Delsarte–Yudin and Cohn–Woo three-point bounds for 37 axes on ℝP⁴ with the image-screened repulsion 1/r − 1/√(r² + 0.16)

N = 37 undirected axes in ℝ⁵ act as classical particles. Two at an angle θ have the distance r = sin θ. The energy E sums 1/r − 1/√(r² + 0.16) over all 666 pairs, and E₀ is its minimum.

Bounds are rounded outwards (lower ones down, upper ones up). The percentages that pairs and triples leave or close come from the printed bounds, and shares of the slack are rounded so that they add up.

Write 1/r − 1/√(r² + 0.16) as f(t), with t = cos²θ. The zonal polynomials of ℝP⁴ are P₁ = (5t − 1)/4, P₂ = (21t² − 14t + 1)/8, P₃ = (429t³ − 495t² + 135t − 5)/64, P₄ = (2431t⁴ − 4004t³ + 2002t² − 308t + 7)/128, … By the addition theorem, each structure factor S_k = 1 + (2/37) Σ_pairs P_k(t) is a sum of squares. For h = Σ c_k P_k,
E = 684.5 c₀ − 18.5 h(1) + Σ_pairs (f − h) + 18.5 Σ_(k≥1) c_k S_k,
so E₀ ≥ 684.5 c₀ − 18.5 h(1) if h ≤ f and c₁, c₂, … ≥ 0.

Where should h touch f? The uniform moments are ⟨t^j⟩ = 1/5, 3/35, 1/21, 1/33, … If S₁ to S_m vanished, a particle's 36 partners would have Σ t^j = 37⟨t^j⟩ − 1 = 32/5, 76/35, 16/21, 4/33, … up to j = m. Rule m, the Gauss or Radau quadrature for these sums, puts w partners at each root t of a polynomial. As f's derivatives are nonnegative, its Hermite interpolant there is an h ≤ f. Each has c_k ≥ 0, and proves E₀ ≥ 18.5 Σ w f. The last column is the rule's own 1 + Σ w P_(m+1)(t), which no real configuration can make negative. All entries are calculated from the unrounded t and w.
m | polynomial | t (w) | f(t) | lower bound | S_(m+1)
1 | 45t − 8 | 0.178 (36) | 0.09381 | 62.47 | −2.7
2 | t(56t − 19) | 0 (17.14), 0.339 (18.86) | 0.07152, 0.1264 | 66.789 | −0.17
3 | 231t² − 84t + 1 | 0.012 (18.43), 0.351 (17.57) | 0.07277, 0.1296 | 66.934 | 2.8
At m = 4, the rule has a root outside (0, 1). Rule 3 has S₅ = 0.23, S₆ = 0.54, S₇ = 1.7, S₈ = 0.90, S₉ = 0.75, and nothing negative up to k = 16, so by duality those degrees add nothing.

For an explicit h of degree 3, round the nodes to 0.01, 0.01, 0.35, 0.35 (doubled where h is tangent). Calculated unrounded and shown to 6 decimals, f's divided differences are
order 0: 0.072533, 0.072533, 0.129236, 0.129236
order 1: 0.102158, 0.166774, 0.268242
order 2: 0.190048, 0.298436
order 3: 0.318788
h = 0.072533 + 0.102158(t − 0.01) + 0.190048(t − 0.01)² + 0.318788(t − 0.01)²(t − 0.35)
= 0.071519 + 0.10062t + 0.072096t² + 0.318788t³
= 0.113003 + 0.23487 P₁ + 0.167592 P₂ + 0.047558 P₃.
Here f − h = (t − 0.01)²(t − 0.35)² f⁽⁴⁾(ξ)/24 ≥ 0, h(1) = 0.56302 and E₀ ≥ 66.93.

Could real particles follow rule 3? Call its shells A, B. The polynomials ℓ_a = Σ ℓ_ak P_k that are 1 on shell a and 0 on the others are 0.4464 − 2.3599 P₁, 0.5536 + 2.3599 P₁. Sums of their products would be uniform averages, so a pair in shell c, at t, would carry 37 Σ ℓ_ak ℓ_bk P_k(t)/n_k − ℓ_a(1)δ_bc − ℓ_b(1)δ_ac triangles with the other sides a and b, where n_k = 1, 14 counts harmonics. The table uses the unrounded t and ℓ.
ab on c | Gram determinant (best signs) | count
AA on A | 0.966 | 7.746
AB on A | 0.639 | 9.683
BB on A | 0.363 | 7.888
AA on B | 0.639 | 10.156
AB on B | 0.363 | 8.273
BB on B | 0.363 | 8.298
The counts aren't all integers.

For three distinct particles x, y, z let u = x·y, v = x·z, p = y·z − uv and q = (1 − u²)(1 − v²). The zonal polynomials of the azimuths about x become Q₀ = 1, Q₁ = p, Q₂ = (4p² − q)/3, Q₃ = 2p³ − pq, Q₄ = (16p⁴ − 12p²q + q²)/5, Q₅ = (16p⁵ − 16p³q + 3pq²)/3, … Averaged over triples, for i, j of the parity of k, M_k[i, j] = 35⟨u^i v^j Q_k⟩ + ⟨u^(i+j) (1 − u²)^k⟩ is positive semidefinite, by the same addition theorem, and the Gram determinant requires q ≥ p². A semidefinite program adds this up to total degree D, and interval arithmetic verifies its bound.
D | moments | nearest shells t (w) with w > 0.06, uncertified | lower bound | seconds
12 | 33 | 0 (2.5), 0.01 (15.9), 0.35 (16), 0.37 (1.5) | 66.936 | 0.4
16 | 63 | 0 (6.9), 0.02 (11.5), 0.22 (1), 0.36 (16.5) | 66.982 | 0.9
20 | 107 | 0.0001 (9.3), 0.03 (8), 0.09 (1.8), 0.35 (10.6), 0.38 (6.2) | 67.011 | 7.7
24 | 168 | 0.01 (15.4), 0.09 (4.1), 0.36 (16.5) | 67.021 | 36

The best of 1000 numerical descents has, numerically, 3 kinds of site (24 + 12 + 1). Its pairs lie at t = 0 (×174), 0.012 (×96), 0.067 (×72), 0.232 (×12), 1/4 (×48), 0.259 (×24), 0.370 (×144), 0.396 (×96), where f = 0.07152, 0.07278, 0.07879, 0.1031, 0.1064, 0.1082, 0.1349, 0.1427 (at the unrounded t). Its verified energy gives 67.021 ≤ E₀ ≤ 67.179. Random positions average 85.39, so the correlation energy (the amount that the upper bound saves) is 18.21. Pairs alone leave 1.3% of the correlation energy. Triples close 0.8% of that at D = 12, 19.6% at D = 16, 31.4% at D = 20 and 35.5% at D = 24, leaving 0.87%.

At D = 20 the gain over pairs (uncertified) falls to 63% without M₁, 81% without M₂, 86% without M₃ and 77% without M₄. It stays above 95% without any one of q ≥ p², M₀ and M₅. These tests don't cover the other constraints. At D = 24, S₁ to S₅ are 0, 0, 0.083, 2.6, 0.37 in the relaxed optimum (where 0 means under 10⁻⁴) and 0.0014, 0.036, 0.087, 2.6, 0.33 in the trial. On the trial, the certificate's slack comes from M₃ (27%), M₂ (19%), penalized triangles (16%), M₄ (15%), M₀ (8%), M₆ (8%) and smaller terms (7%). No pair's slack can exceed the gap, so interval bounds on it show that a ground state has every r ≥ 0.22.